Which importance score picks the best cubic operators

Example 1: Sc(NH)F with its Sc–F bond stretched to 2.20 Å (singlet), in 6-31G

Sc(NH)F, bent to 120°, with its Sc–F bond stretched from 1.84 to 2.20 Å. Its nuclei are fixed at these points, in Å:
Sc 0.454 −0.119 0
N −0.42 −1.6 0
H −0.939 −2.478 0
F −0.628 1.797 0
We keep 16 electrons in 36 localized RHF/6-31G orbitals, and freeze 22 core electrons. Filled in Hartree–Fock: 1 = σ(Sc–N), 2 = πz(Sc–N), 3 = π(Sc–N), 4 = σ(N–H), 5 = s(F), 6 = p(F), 7 = pz(F), 8 = p′(F). Empty: 9 = sd(Sc), 10 = d(Sc), 11 = d′(Sc), 12 = σ*(Sc–N), 13 = πz*(Sc–N), 14 = π*(Sc–N), 15 = σ*(N–H). Outer (empty, and beyond the valence shells): 16–27 = s, px, py, pz, px′, py′, pz′, dxy, dyz, dz², dxz, dx²−y² on Sc; 28–31 = s, px, py, pz on N; 32 = s on H; 33–36 = s, px, py, pz on F.

H is the Hamiltonian in these orbitals, defined by its integrals rounded to doubles, and E₀ is its lowest singlet energy, in this finite basis and not the continuum. Energies are in millihartree, measured from the Hartree–Fock energy, rounded to −914.16342 hartree. Hartree–Fock means the solution that our iterations reach, which need not be the lowest. Bounds are proved, rounding errors included, and other numbers are only computed. The bounds are rounded outwards, and the windows between them come from the printed numbers. A solve can stop short of its optimum, usually by under 0.1 millihartree, so two solves of the same program can differ slightly.

A lower bound L comes from a semidefinite program that writes H − L as a sum of squares, plus terms that vanish at this electron number and spin. The P, Q and G conditions supply the squares O†O in which O is a sum of terms a_p a_q (P), of terms a†_p a†_q (Q), or of terms a†_p a_q and a constant (G). The T2′ condition supplies (C + u)†(C + u) + (C + v)(C + v)†, whose three-body parts cancel. Here C is a sum of cubic terms a†_p a_q a_r, and u and v are sums of single annihilators. We use the doublet part of T2′, in which C has spin ½ and is a sum of terms E_pq a_r, where E_pq = a†_p↑ a_q↑ + a†_p↓ a_q↓. The dual program minimizes the energy over one- and two-electron density matrices that give the vanishing terms a zero mean and no allowed square a negative one. No real state need have these relaxed density matrices. A square's mean is a quadratic form in its coefficients, so each condition says that this form's matrix has no negative eigenvalue. To write it, we normal-order the terms with respect to Hartree–Fock, and count distinct products of spin-orbital operators as orthonormal.

An upper bound comes from a trial state, for which we try two or more choices of orbitals and starting point, suggested by a rough solve with T2′, and keep the most promising. Apart from the bound, we compute the state's second-order perturbation correction, from a random sample of its terms if there are too many to sum.

A selected-CI trial state of about 2 million determinants in natural orbitals gives E₀ ≤ −316.7, and second-order perturbation theory would lower its energy by 2.9. P, Q and G give E₀ ≥ −371.2, so the window between the bounds is 54.5 wide.

The whole T2′ matrix has rows for 36³ = 46656 index triples pqr. It gives E₀ ≥ −321.9, a window of 5.2. We now start from no triples, and add them in batches. In each round every score below proposes the remaining triples that it ranks highest, we solve with each proposal, and we keep the one that gains most. The batches' sizes are drawn at random, first as 2% to 4% of all triples and then as 45% to 90% of those that we have, and rounded to one figure. We stop once we have 97% of the whole matrix's gain, or when the next batch, before rounding, would take us past 70% of its triples. The triples pqr and prq go together, with the larger of their scores. We work out the scores with energies in hartree, and add 10⁻⁷ d_p d_q d_r to break ties. Here d_p is how far the trial state's occupation of p lies from Hartree–Fock's, and Γ_ps,qr = Σ_στ ⟨a†_pσ a†_sτ a_rτ a_qσ⟩ is the two-electron density matrix.
- least change: the least of d_p, d_q and d_r.
- occupied indices: how many of p, q and r are occupied in Hartree–Fock.
- relaxed Γ: the sum of Γ_ps,qr² over s in the present relaxed density matrices, for p and s different from q and r.
- trial Γ: the sum of Γ_ps,qr² over s in the trial state, for p and s different from q and r.
- discrepancy: the sum over s of the squared difference between the present relaxed Γ_ps,qr and the trial state's.
- weighted eigenvectors: the triple's diagonal element in the whole T2′ matrix at the present relaxed density matrices, times its squared coefficient in the ten lowest eigenvectors, each weighted by the size of its eigenvalue, and averaged over pqr and prq.
- random: a random number.

In order of the orbitals, d = 0.029, 0.081, 0.077, 0.035, 0.010, 0.028, 0.025, 0.025, 0.006, 0.004, 0.006, 0.025, 0.064, 0.060, 0.025, 0.002, 0.007, 0.007, 0.010, 0.001, 0.002, 0.000, 0.002, 0.001, 0.001, 0.000, 0.002, 0.005, 0.009, 0.006, 0.010, 0.002, 0.008, 0.015, 0.014, 0.015.

Before trying a change, we find the lowest and the fifth-lowest eigenvalue of the enlarged T2′ matrix at the present relaxed density matrices, in thousandths. A negative eigenvalue is a violation, and any above −0.05 is shown as 0. For each proposal we also give its two highest triples, and its commonest patterns. A pattern such as e†ff says that p is an empty valence orbital and q and r are filled, and o is outer.

Round 1, with a batch of at most 2000 triples.
score | highest triples | patterns | lowest eigenvalue | fifth
least change | (2,2,2) (2,3,2) | f†fe 20%, f†ff 17%, e†fe 11% | −7.7 | −5.4
occupied indices | (2,2,2) (2,3,2) | f†fe 26%, f†ff 26%, f†fo 24% | −9.1 | −4.7
relaxed Γ | (13,3,2) (14,3,2) | f†eo 28%, o†ff 19%, f†oo 15% | −11.1 | −5.2
trial Γ | (13,3,2) (14,3,2) | f†eo 27%, f†oo 21%, o†ff 16% | −10.0 | −4.4
discrepancy | (2,3,2) (3,3,2) | o†ff 18%, e†ff 15%, f†fe 15% | −12.9 | −8.0
weighted eigenvectors | (14,3,3) (13,2,2) | f†eo 22%, o†ff 12%, f†oo 11% | −18.9 | −13.8
random | (21,24,6) (33,21,15) | o†oo 20%, o†fo 15%, o†eo 13% | 0 | 0
Gains (here and below, from the unrounded bounds), largest first: weighted eigenvectors 17.2, trial Γ 14.0, relaxed Γ 13.3, discrepancy 11.5, occupied indices 4.1, least change 2.5, random 0.00.
The best proposal makes 1999 triples and gives E₀ ≥ −354.0, a window of 37.3.

Round 2, with a batch of at most 1000 triples.
score | highest triples | patterns | lowest eigenvalue | fifth
least change | (13,3,3) (3,13,13) | f†fe 25%, f†ff 23%, e†fe 14% | −1.8 | −1.1
occupied indices | (2,4,3) (3,4,2) | f†ff 40%, f†fe 23%, f†fo 21% | −1.7 | −1.3
relaxed Γ | (36,7,7) (34,8,7) | f†eo 27%, o†ff 23%, f†oo 18% | −3.8 | −1.8
trial Γ | (34,8,7) (36,7,7) | f†oo 27%, f†eo 24%, o†ff 17% | −3.8 | −1.7
discrepancy | (7,8,7) (8,8,7) | f†fo 26%, o†ff 24%, f†fe 14% | −3.8 | −1.8
weighted eigenvectors | (7,36,36) (36,7,7) | f†eo 21%, f†oo 20%, o†ff 12% | −5.2 | −2.7
random | (15,26,9) (5,32,6) | o†oo 20%, o†fo 17%, o†eo 13% | −1.0 | −0.4
Gains, largest first: weighted eigenvectors 9.6, relaxed Γ 8.5, trial Γ 8.5, discrepancy 6.7, occupied indices 1.3, least change 1.2, random 0.74.
The best proposal makes 2999 triples and gives E₀ ≥ −344.4, a window of 27.7.

Round 3, with a batch of at most 2000 triples.
score | highest triples | patterns | lowest eigenvalue | fifth
least change | (2,4,3) (3,4,2) | f†fo 15%, f†fe 11% | −1.6 | −1.4
occupied indices | (2,4,3) (3,4,2) | f†fo 41%, f†fe 21%, f†ff 17% | −1.5 | −1.0
relaxed Γ | (29,4,4) (22,2,1) | f†oo 26%, f†eo 25%, o†ff 22% | −2.3 | −1.7
trial Γ | (7,36,8) (36,34,7) | f†oo 25%, f†eo 23%, o†ff 14% | −2.1 | −1.6
discrepancy | (5,8,5) (5,6,5) | o†ff 27%, f†fo 21%, f†eo 16% | −2.1 | −1.3
weighted eigenvectors | (15,15,8) (34,34,11) | f†eo 19%, f†oo 18% | −3.8 | −3.1
random | (17,23,8) (11,27,23) | o†oo 24%, o†eo 15%, o†fo 13% | −1.0 | −0.6
Gains, largest first: weighted eigenvectors 7.4, trial Γ 7.1, relaxed Γ 6.6, discrepancy 5.8, occupied indices 2.8, least change 2.7, random 1.7.
The best proposal makes 4998 triples and gives E₀ ≥ −337.1, a window of 20.4.

Round 4, with a batch of at most 3000 triples.
score | highest triples | patterns | lowest eigenvalue | fifth
least change | (2,4,3) (3,4,2) | f†fo 16% | −1.4 | −0.8
occupied indices | (2,4,3) (3,4,2) | f†fo 52%, o†ff 18%, f†fe 17% | −1.1 | −0.6
relaxed Γ | (7,36,8) (22,4,2) | f†oo 31%, o†ff 21%, f†eo 19% | −1.4 | −1.2
trial Γ | (7,36,8) (8,34,6) | f†oo 25%, f†eo 17%, o†ff 14% | −1.5 | −1.3
discrepancy | (5,9,5) (5,12,5) | f†oo 26%, o†ff 23%, f†fo 18% | −1.6 | −0.9
weighted eigenvectors | (5,5,5) (2,36,3) | f†oo 15%, f†eo 10% | −2.9 | −1.8
random | (18,34,12) (30,36,26) | o†oo 23%, o†fo 17%, o†eo 14% | −0.7 | −0.5
Gains, largest first: weighted eigenvectors 8.1, trial Γ 6.2, relaxed Γ 5.5, discrepancy 4.8, occupied indices 3.0, least change 2.6, random 1.8.
The best proposal makes 7998 triples and gives E₀ ≥ −329.0, a window of 12.3.

Round 5, with a batch of at most 6000 triples.
score | highest triples | patterns | lowest eigenvalue | fifth
least change | (2,4,3) (3,13,4) | o†fo 16%, f†fo 13%, o†oo 11% | −0.7 | −0.5
occupied indices | (2,4,3) (2,6,4) | f†fo 35%, o†ff 12% | −0.7 | −0.5
relaxed Γ | (5,33,6) (5,33,8) | f†oo 30%, f†eo 13%, o†ff 12% | −0.7 | −0.6
trial Γ | (5,33,6) (5,33,8) | f†oo 23%, o†fo 14%, f†eo 12% | −0.8 | −0.6
discrepancy | (4,10,4) (20,3,2) | f†oo 28%, f†fo 12%, o†ff 12% | −0.8 | −0.6
weighted eigenvectors | (31,28,1) (33,33,1) | o†fo 13%, f†oo 11% | −1.2 | −1.0
random | (14,23,19) (6,31,26) | o†oo 22%, o†fo 16%, o†eo 15% | −0.5 | −0.4
Gains, largest first: weighted eigenvectors 4.7, trial Γ 3.7, discrepancy 3.5, relaxed Γ 3.4, occupied indices 2.3, least change 2.1, random 1.9.
The best proposal makes 13998 triples and gives E₀ ≥ −324.3, a window of 7.6.

Round 6, with a batch of at most 10000 triples.
score | highest triples | patterns | lowest eigenvalue | fifth
least change | (4,13,3) (6,13,2) | o†fo 15%, o†eo 15%, o†oo 14% | −0.2 | −0.2
occupied indices | (4,6,2) (6,4,2) | o†fo 34%, f†fo 16%, o†fe 12% | −0.3 | −0.3
relaxed Γ | (5,33,6) (29,8,3) | o†fo 21%, f†oo 15% | −0.4 | −0.3
trial Γ | (5,33,6) (1,29,2) | o†fo 21%, f†oo 14% | −0.3 | −0.3
discrepancy | (5,22,5) (24,7,3) | o†fo 26%, f†oo 14%, o†fe 11% | −0.4 | −0.3
weighted eigenvectors | (34,10,7) (10,34,34) | o†fo 24%, o†eo 15%, o†oo 13% | −0.5 | −0.4
random | (29,9,5) (21,26,21) | o†oo 27%, o†fo 19%, o†eo 16% | −0.3 | −0.2
Gains, largest first: weighted eigenvectors 1.9, relaxed Γ 1.7, trial Γ 1.7, discrepancy 1.7, occupied indices 1.4, random 1.2, least change 0.97.
The best proposal makes 23997 triples and gives E₀ ≥ −322.4, a window of 5.7.

So 51% of the triples gain 48.8 of the possible 49.3, or 99%.

Example 2: silylamine, in 6-31G

The definitions and methods carry over from above, with every symbol now referring to this example.

Silylamine (H₅NSi, SMILES N[SiH3]). Its nuclei are fixed at these points, in Å:
N 1.141 0.068 0
Si −0.581 −0.002 0
H3 1.637 −0.235 0.822
H4 1.637 −0.235 −0.822
H5 −0.986 0.691 1.22
H6 −1.156 −1.357 0
H7 −0.986 0.691 −1.22
We keep 14 electrons in 26 localized RHF/6-31G orbitals, and freeze 12 core electrons. Filled in Hartree–Fock: 1 = sp(N), 2 = σ(N–Si), 3 = σ(N–H3), 4 = σ(N–H4), 5 = σ(Si–H5), 6 = σ(Si–H6), 7 = σ(Si–H7). Empty: 8 = σ*(N–Si), 9 = σ*(N–H3), 10 = σ*(N–H4), 11 = σ*(Si–H5), 12 = σ*(Si–H6), 13 = σ*(Si–H7). Outer (empty, and beyond the valence shells): 14–17 = s, px, py, pz on N; 18–21 = s, px, py, pz on Si; 22 = s on H3; 23 = s on H4; 24 = s on H5; 25 = s on H6; 26 = s on H7.

Energies are in millihartree, measured from the Hartree–Fock energy, rounded to −346.20516 hartree.

A selected-CI trial state of about 1.6 million determinants in localized orbitals gives E₀ ≤ −195.4, and second-order perturbation theory would lower its energy by 0.94. P, Q and G give E₀ ≥ −252.3, so the window between the bounds is 56.9 wide.

The whole T2′ matrix has rows for 26³ = 17576 index triples pqr. It gives E₀ ≥ −197.7, a window of 2.3. We now start from no triples, and add them in batches.
- occupied annihilators: how many of q and r are occupied in Hartree–Fock.
- exchange: the exchange integral (pq|qp) times d_r.
- integrals: the sum of (pq|sr)² over s ≠ r.

In order of the orbitals, d = 0.029, 0.028, 0.028, 0.028, 0.028, 0.028, 0.028, 0.023, 0.023, 0.023, 0.024, 0.028, 0.024, 0.003, 0.005, 0.015, 0.004, 0.002, 0.002, 0.004, 0.003, 0.002, 0.002, 0.003, 0.003, 0.003.

Round 1, with a batch of at most 600 triples.
score | highest triples | patterns | lowest eigenvalue | fifth
least change | (1,1,1) (1,5,1) | f†ff 57%, f†fe 23%, e†ff 12% | −13.9 | −5.3
occupied annihilators | (1,1,1) (1,5,1) | f†ff 57%, e†ff 43% | −12.4 | −2.9
exchange | (4,4,1) (3,3,1) | o†fo 23%, o†eo 18%, f†ff 15% | −3.3 | −2.1
integrals | (2,8,2) (25,25,12) | f†fe 12%, f†fo 12% | −9.1 | −4.6
relaxed Γ | (6,12,12) (7,13,13) | e†ff 31%, f†ee 27%, o†ff 18% | −15.1 | −10.7
discrepancy | (2,2,1) (3,3,1) | e†ff 34%, f†ee 26%, f†ff 14% | −19.0 | −14.4
weighted eigenvectors | (6,12,12) (5,11,11) | f†ee 29%, e†ff 25%, f†eo 13% | −20.6 | −16.3
Gains (here and below, from the unrounded bounds), largest first: weighted eigenvectors 14.2, relaxed Γ 11.9, discrepancy 9.8, integrals 5.1, occupied annihilators 4.7, least change 1.7, exchange 1.2.
The best proposal makes 600 triples and gives E₀ ≥ −238.1, a window of 42.7.

Round 2, with a batch of at most 400 triples.
score | highest triples | patterns | lowest eigenvalue | fifth
least change | (5,1,1) (1,5,5) | f†ff 68%, f†fe 24% | −4.0 | −2.8
occupied annihilators | (5,1,1) (7,1,1) | f†ff 69%, e†ff 31% | −3.8 | −2.5
exchange | (4,4,1) (3,3,1) | o†fo 32%, o†eo 20%, f†fe 17% | −2.7 | −2.2
integrals | (25,25,12) (26,26,13) | f†fo 16%, o†fo 12%, f†fe 11% | −3.4 | −1.8
relaxed Γ | (16,4,1) (16,3,1) | o†ff 37%, f†eo 33%, e†ff 15% | −4.6 | −2.6
discrepancy | (3,3,1) (4,4,1) | o†ff 30%, f†eo 20%, e†ff 17% | −4.6 | −2.5
weighted eigenvectors | (16,4,1) (16,3,1) | f†eo 39%, f†oo 19%, o†ff 14% | −6.1 | −4.5
Gains, largest first: relaxed Γ 10.7, weighted eigenvectors 9.6, integrals 6.9, discrepancy 6.5, exchange 4.8, occupied annihilators 2.6, least change 2.3.
The best proposal makes 999 triples and gives E₀ ≥ −227.4, a window of 32.0.

Round 3, with a batch of at most 800 triples.
score | highest triples | patterns | lowest eigenvalue | fifth
least change | (5,1,1) (1,5,5) | f†fe 42%, f†ff 34%, e†fe 17% | −4.6 | −4.1
occupied annihilators | (5,1,1) (7,1,1) | o†ff 55%, f†ff 34%, e†ff 10% | −4.1 | −3.1
exchange | (4,4,1) (3,3,1) | o†fo 23%, o†eo 20%, f†fe 17% | −4.2 | −2.9
integrals | (25,25,12) (26,26,13) | f†fo 16%, o†oo 14%, e†eo 13% | −4.2 | −2.9
relaxed Γ | (16,4,4) (16,3,3) | f†eo 33%, o†ff 30%, f†oo 16% | −4.6 | −2.7
discrepancy | (3,3,1) (4,4,1) | o†ff 32%, f†eo 18%, f†fe 15% | −4.6 | −3.1
weighted eigenvectors | (1,4,1) (1,3,1) | f†eo 32%, f†oo 16%, f†ff 15% | −7.9 | −5.2
Gains, largest first: weighted eigenvectors 10.7, relaxed Γ 10.2, integrals 9.6, discrepancy 9.0, occupied annihilators 8.8, exchange 8.3, least change 5.8.
The best proposal makes 1799 triples and gives E₀ ≥ −216.7, a window of 21.3.

Round 4, with a batch of at most 800 triples.
score | highest triples | patterns | lowest eigenvalue | fifth
least change | (5,1,1) (7,1,1) | f†fe 46%, e†fe 22%, f†ff 20% | −2.7 | −1.5
occupied annihilators | (5,1,1) (7,1,1) | o†ff 56%, f†ff 20%, f†fe 13% | −2.2 | −1.4
exchange | (2,12,2) (10,10,2) | o†fo 22%, o†eo 20%, f†fo 10% | −1.5 | −1.1
integrals | (25,25,12) (26,26,13) | f†fo 16%, o†oo 16%, o†eo 14% | −1.6 | −1.3
relaxed Γ | (18,1,1) (26,7,5) | o†ff 36%, f†eo 30%, f†oo 18% | −1.8 | −1.2
discrepancy | (5,12,5) (7,12,7) | o†ff 39%, f†oo 18%, f†fe 13% | −1.8 | −1.0
weighted eigenvectors | (11,11,4) (13,13,3) | f†fe 20%, f†eo 19%, e†fe 13% | −3.7 | −2.2
Gains, largest first: weighted eigenvectors 5.7, integrals 5.6, relaxed Γ 5.4, occupied annihilators 5.1, discrepancy 4.7, exchange 4.6, least change 3.0.
The best proposal makes 2599 triples and gives E₀ ≥ −210.9, a window of 15.5.

Round 5, with a batch of at most 2000 triples.
score | highest triples | patterns | lowest eigenvalue | fifth
least change | (5,2,1) (7,2,1) | e†fe 15%, f†fe 14%, f†fo 13% | −1.6 | −1.3
occupied annihilators | (5,2,1) (7,2,1) | o†ff 19%, f†fo 18%, e†fe 15% | −1.8 | −1.5
exchange | (25,25,1) (25,25,5) | o†fo 17%, o†eo 14%, f†fo 14% | −1.5 | −1.3
integrals | (25,25,12) (26,26,13) | o†oo 16%, o†eo 15%, o†fo 14% | −1.9 | −1.6
relaxed Γ | (1,16,2) (21,5,1) | f†oo 36%, f†eo 21%, o†ff 19% | −1.6 | −1.2
discrepancy | (21,5,1) (21,7,1) | f†oo 34%, o†ff 19%, f†eo 19% | −1.4 | −1.1
weighted eigenvectors | (2,17,2) (4,17,4) | f†oo 14%, f†eo 13%, e†eo 11% | −2.2 | −2.0
Gains, largest first: weighted eigenvectors 7.6, integrals 7.0, exchange 6.4, occupied annihilators 6.0, relaxed Γ 5.4, discrepancy 4.6, least change 4.5.
The best proposal makes 4598 triples and gives E₀ ≥ −203.4, a window of 8.0.

Round 6, with a batch of at most 4000 triples.
score | highest triples | patterns | lowest eigenvalue | fifth
least change | (4,7,1) (4,7,7) | f†fo 13%, e†fo 12%, o†fo 11% | −1.1 | −0.9
occupied annihilators | (4,7,1) (3,5,1) | f†fo 26%, e†fo 24%, o†fe 23% | −1.1 | −0.9
exchange | (25,25,1) (25,25,5) | o†fo 20%, o†eo 17%, e†fo 11% | −1.2 | −1.1
integrals | (25,25,12) (26,26,13) | o†oo 17%, o†eo 17%, o†fo 17% | −1.2 | −1.1
relaxed Γ | (16,6,6) (19,6,6) | f†oo 15%, o†fe 15%, f†fo 15% | −1.1 | −1.0
discrepancy | (3,20,3) (4,20,4) | f†fo 17%, f†oo 15%, o†fe 14% | −1.2 | −1.0
weighted eigenvectors | (17,8,8) (12,16,13) | o†fo 13%, e†fo 13%, o†fe 10% | −1.4 | −1.3
Gains, largest first: weighted eigenvectors 4.8, exchange 4.4, integrals 4.2, discrepancy 4.2, relaxed Γ 3.8, occupied annihilators 3.3, least change 2.9.
The best proposal makes 8598 triples and gives E₀ ≥ −198.5, a window of 3.1.

So 49% of the triples gain 53.8 of the possible 54.6, or 99%.

Example 3: iminoborane, in 6-31G*

The definitions and methods carry over from above, with every symbol now referring to this example.

Iminoborane (BH₂N, SMILES B=N). Its nuclei are fixed at these points, in Å:
B 0 0 0.698
N 0 0 −0.542
H3 0 0 1.838
H4 0 0 −1.532
We keep 10 electrons in 30 localized RHF/6-31G* orbitals, and freeze 4 core electrons. Filled in Hartree–Fock: 1 = σ(B–N), 2 = πx(B–N), 3 = πy(B–N), 4 = σ(B–H3), 5 = σ(N–H4). Empty: 6 = σ*(B–N), 7 = πx*(B–N), 8 = πy*(B–N), 9 = σ*(B–H3), 10 = σ*(N–H4). Outer (empty, and beyond the valence shells): 11–19 = s, px, py, pz, dxy, dyz, dz², dxz, dx²−y² on B; 20–28 = s, px, py, pz, dxy, dyz, dz², dxz, dx²−y² on N; 29 = s on H3; 30 = s on H4.

Energies are in millihartree, measured from the Hartree–Fock energy, rounded to −80.29005 hartree.

A selected-CI trial state of about 1 million determinants in localized orbitals gives E₀ ≤ −262.5, and second-order perturbation theory would lower its energy by 0.80. P, Q and G give E₀ ≥ −318.8, so the window between the bounds is 56.3 wide.

The whole T2′ matrix has rows for 30³ = 27000 index triples pqr. It gives E₀ ≥ −265.0, a window of 2.5. We now start from no triples, and add them in batches.
- median change: the median of d_p, d_q and d_r.
- occupied indices: how many of p, q and r are occupied in Hartree–Fock.
- occupied annihilators: how many of q and r are occupied in Hartree–Fock.

In order of the orbitals, d = 0.029, 0.072, 0.072, 0.034, 0.032, 0.021, 0.055, 0.055, 0.016, 0.023, 0.003, 0.003, 0.003, 0.003, 0.002, 0.003, 0.002, 0.003, 0.002, 0.002, 0.008, 0.008, 0.001, 0.004, 0.005, 0.004, 0.005, 0.005, 0.003, 0.002.

Round 1, with a batch of at most 700 triples.
score | highest triples | patterns | lowest eigenvalue | fifth
least change | (2,2,2) (2,3,2) | f†fe 29%, e†fe 21%, f†ff 18% | −9.2 | −7.9
median change | (2,2,2) (2,3,2) | f†fo 23%, o†ff 11% | −4.7 | −2.2
occupied indices | (2,2,2) (2,3,2) | f†fe 35%, f†fo 20%, f†ff 18% | −9.6 | −5.5
occupied annihilators | (2,2,2) (2,3,2) | o†ff 64%, f†ff 18%, e†ff 18% | −6.5 | −3.4
relaxed Γ | (8,3,2) (7,3,2) | o†ff 30%, f†eo 20%, f†oo 19% | −8.2 | −5.3
discrepancy | (2,3,2) (3,3,2) | o†ff 23%, e†ff 17%, f†eo 17% | −13.5 | −8.1
Gains (here and below, from the unrounded bounds), largest first: occupied annihilators 15.7, discrepancy 10.7, relaxed Γ 10.5, occupied indices 2.8, least change 2.5, median change 0.15.
The best proposal makes 700 triples and gives E₀ ≥ −303.1, a window of 40.6.

Round 2, with a batch of at most 500 triples.
score | highest triples | patterns | lowest eigenvalue | fifth
least change | (2,7,2) (2,7,3) | f†fe 40%, e†fe 32%, f†ee 16% | −7.1 | −4.0
median change | (2,7,2) (2,8,2) | f†fo 32%, f†fe 13%, f†eo 12% | −4.2 | −2.7
occupied indices | (2,7,2) (2,7,3) | f†fe 50%, f†fo 50% | −5.7 | −3.7
occupied annihilators | (30,5,5) (14,1,1) | f†fe 41%, e†fe 38%, o†ff 10% | −8.0 | −3.6
relaxed Γ | (3,8,7) (2,8,7) | f†eo 38%, f†oo 35%, f†ee 15% | −11.3 | −3.0
discrepancy | (1,8,1) (1,7,1) | f†fe 22%, f†oo 18%, f†eo 16% | −8.7 | −4.9
Gains, largest first: occupied annihilators 10.1, discrepancy 9.4, relaxed Γ 8.8, least change 6.2, median change 3.9, occupied indices 3.4.
The best proposal makes 1200 triples and gives E₀ ≥ −293.1, a window of 30.6.

Round 3, with a batch of at most 1000 triples.
score | highest triples | patterns | lowest eigenvalue | fifth
least change | (2,7,7) (3,7,7) | f†ee 12%, e†ee 12%, f†eo 10% | −3.7 | −2.2
median change | (2,28,2) (2,24,2) | f†fo 19%, f†eo 17%, e†eo 16% | −2.0 | −0.9
occupied indices | (3,25,2) (2,27,3) | f†fo 95% | −1.8 | −0.6
occupied annihilators | (3,25,2) (2,27,3) | f†fo 38%, e†fo 26%, o†fe 26% | −3.4 | −1.3
relaxed Γ | (2,8,7) (3,8,7) | f†oo 47%, f†eo 39% | −8.7 | −1.2
discrepancy | (4,8,8) (4,7,7) | f†eo 24%, f†oo 22%, o†fe 14% | −8.2 | −2.2
Gains, largest first: discrepancy 9.7, occupied annihilators 7.8, relaxed Γ 7.0, least change 4.9, median change 4.1, occupied indices 2.3.
The best proposal makes 2199 triples and gives E₀ ≥ −283.4, a window of 20.9.

Round 4, with a batch of at most 2000 triples.
score | highest triples | patterns | lowest eigenvalue | fifth
least change | (3,7,7) (2,8,8) | e†eo 12%, e†fo 12%, o†fo 11% | −1.3 | −0.9
median change | (2,24,2) (2,18,2) | f†fo 41%, e†fo 19%, f†eo 13% | −1.4 | −0.9
occupied indices | (3,25,2) (2,27,3) | f†fo 43%, e†fo 22%, o†fe 16% | −1.5 | −1.1
occupied annihilators | (3,25,2) (2,27,3) | f†fo 36%, e†fo 34%, o†fe 27% | −1.6 | −1.1
relaxed Γ | (3,22,21) (2,22,21) | f†oo 43%, f†eo 19% | −3.6 | −1.0
discrepancy | (4,11,11) (1,14,14) | f†oo 29%, o†fe 14%, f†eo 14% | −4.1 | −1.3
Gains, largest first: discrepancy 9.4, relaxed Γ 7.5, occupied annihilators 6.6, occupied indices 5.6, median change 4.9, least change 4.7.
The best proposal makes 4199 triples and gives E₀ ≥ −274.0, a window of 11.5.

Round 5, with a batch of at most 3000 triples.
score | highest triples | patterns | lowest eigenvalue | fifth
least change | (4,8,7) (5,8,7) | o†eo 16%, o†fo 15%, o†oo 11% | −1.3 | −0.8
median change | (2,12,2) (2,19,2) | e†fo 22%, f†fo 20%, e†eo 19% | −0.9 | −0.5
occupied indices | (2,28,3) (3,28,2) | e†fo 27%, f†fo 20%, o†fe 18% | −1.2 | −0.7
occupied annihilators | (2,28,3) (3,28,2) | o†fo 33%, e†fo 28%, f†fo 20% | −1.2 | −0.7
relaxed Γ | (3,22,12) (2,22,12) | o†fo 23%, f†oo 18%, e†fo 10% | −1.5 | −0.9
discrepancy | (4,18,12) (4,16,13) | o†fo 27%, f†oo 13%, e†fo 11% | −1.9 | −1.2
Gains, largest first: discrepancy 6.0, relaxed Γ 4.6, occupied annihilators 4.2, least change 3.9, occupied indices 3.8, median change 3.2.
The best proposal makes 7198 triples and gives E₀ ≥ −268.0, a window of 5.5.

Round 6, with a batch of at most 3000 triples.
score | highest triples | patterns | lowest eigenvalue | fifth
least change | (5,8,7) (2,10,8) | o†eo 20%, o†oo 16%, o†fo 13% | −0.2 | −0.2
median change | (2,11,3) (3,11,2) | e†eo 25%, e†fo 18%, f†fo 14% | −0.2 | −0.2
occupied indices | (2,22,4) (4,22,2) | o†fo 36%, e†fo 18%, f†fo 14% | −0.3 | −0.2
occupied annihilators | (2,22,4) (4,22,2) | o†fo 58%, e†fo 18%, f†fo 14% | −0.3 | −0.2
relaxed Γ | (4,17,7) (4,17,8) | o†fo 23%, e†oo 14%, o†oo 11% | −0.3 | −0.2
discrepancy | (4,17,7) (4,17,8) | o†fo 32%, o†oo 11%, o†eo 11% | −0.4 | −0.3
Gains, largest first: discrepancy 1.8, relaxed Γ 1.3, median change 1.1, occupied annihilators 1.1, occupied indices 1.0, least change 0.87.
The best proposal makes 10198 triples and gives E₀ ≥ −266.2, a window of 3.7.

So 38% of the triples gain 52.6 of the possible 53.8, or 98%.